The low levels of He₂H₃⁶⁺ as a piece of the square lattice

Nuclei 1–5, of charges 1, 2, 1, 1, 2, are fixed in the xy plane at (0,1), (1,0), (1,1), (1,2) and (2,1), in units of 0.8. An electron in ℝ³, at distances r₁, …, r₅ from them, has H = −½Δ − 1/r₁ − 2/r₂ − 1/r₃ − 1/r₄ − 2/r₅ in atomic units. Which levels lie below −2.88, and in what order?

Bounds are rounded outwards (lower ones down, upper ones up). Gaps come from the printed bounds.

The point group C₂v makes the sites within {1,4} and {2,5} equivalent. Its 4 symmetry sectors are named here by a function that belongs to each, about the centroid, (s) being the invariant one. The second level of (s) is called 2(s). One s orbital on each of the 5 sites spans 3×(s) and 2×(x+y), and the 15 p orbitals span 5×(s), 3×(z), 5×(x+y) and 2×(z(x+y)).

The table gives the distances Rᵢⱼ and, from their unrounded values, the potential of the other charges Zⱼ and ⟨H⟩ (rounded up) in each nucleus's own 1s orbital.
site | to 1 | to 2 | to 3 | to 4 | to 5 | Σ Zⱼ/Rᵢⱼ | 1s energy
1 | 0 | 1.13 | 0.8 | 1.13 | 1.6 | 5.15 | −4.47
2 | 1.13 | 0 | 0.8 | 1.6 | 1.13 | 4.53 | −6.29
3 | 0.8 | 0.8 | 0 | 0.8 | 0.8 | 7.50 | −5.27

By Birman–Schwinger, the levels below −(2.4)²/2 are as many as the eigenvalues above 2.4 of Σ ZᵢPᵢₙ/n, where Zᵢ is site i's charge and Pᵢₙ projects on its shell n of Sturmians (hydrogen orbitals with exponent 2.4) in the inner product of −½Δ + 2.88. Past shell N, replacing 1/n by 0 can only lower that count, and by 1/(N+1) only raise it. The larger count is finite once 7/(N+1) < 2.4, from N = 2 on. Interval arithmetic gives these numbers of levels in each sector, and of states in all:
N | (s) | (z) | (x+y) | others | states | time
2 | 1–8 | 0–2 | 1–5 | 0–2 | 2–17 | 10 ms
3 | 2–4 | 1 | 1–2 | 0 | 4–7 | 20 ms
4 | 3 | 1 | 1–2 | 0 | 5–6 | 20 ms
6 | 3 | 1 | 2 | 0 | 6 | 40 ms
So exactly 6 states, not counting spin, lie below −2.88.

Moving the exponent from 2.4 until a count changes encloses each level E.
level | N=4 (70 ms) | N=8 (0.3 s) | N=12 (3.2 s) | functions | last gap/(−E)
1(s) | [−7.45, −7.26] | [−7.395, −7.366] | [−7.3878, −7.3779] | 931 | 0.1%
2(s) | [−4.95, −4.68] | [−4.876, −4.847] | [−4.8689, −4.8593] | 931 | 0.2%
3(s) | [−3.31, −3.10] | [−3.2645, −3.2551] | [−3.2626, −3.2603] | 931 | 0.07%
1(z) | [−3.886, −3.793] | [−3.8718, −3.8682] | [−3.87115, −3.87046] | 733 | 0.02%
1(x+y) | [−5.51, −5.02] | [−5.368, −5.306] | [−5.353, −5.330] | 889 | 0.4%
2(x+y) | [−3.35, −2.74] | [−3.196, −3.147] | [−3.184, −3.168] | 889 | 0.5%
Of 11 pairs of levels in different sectors, these columns order 10, 11 and 11. N = 12 proves 1(s) < 1(x+y) < 2(s) < 1(z) < 3(s) < 2(x+y).

The first excitation, to 1(x+y), costs between 2.02 and 2.06.

With all lengths times 2, N = 12 gives 1(s) in [−4.594, −4.560], 1(x+y) in [−4.168, −4.103], 2(s) in [−3.541, −3.514], 1(z) in [−2.7051, −2.7036], 3(s) in [−2.689, −2.670] and 2(x+y) in [−2.754, −2.734]. So on the way 1(z) crosses 2(x+y) and 3(s) crosses 2(x+y).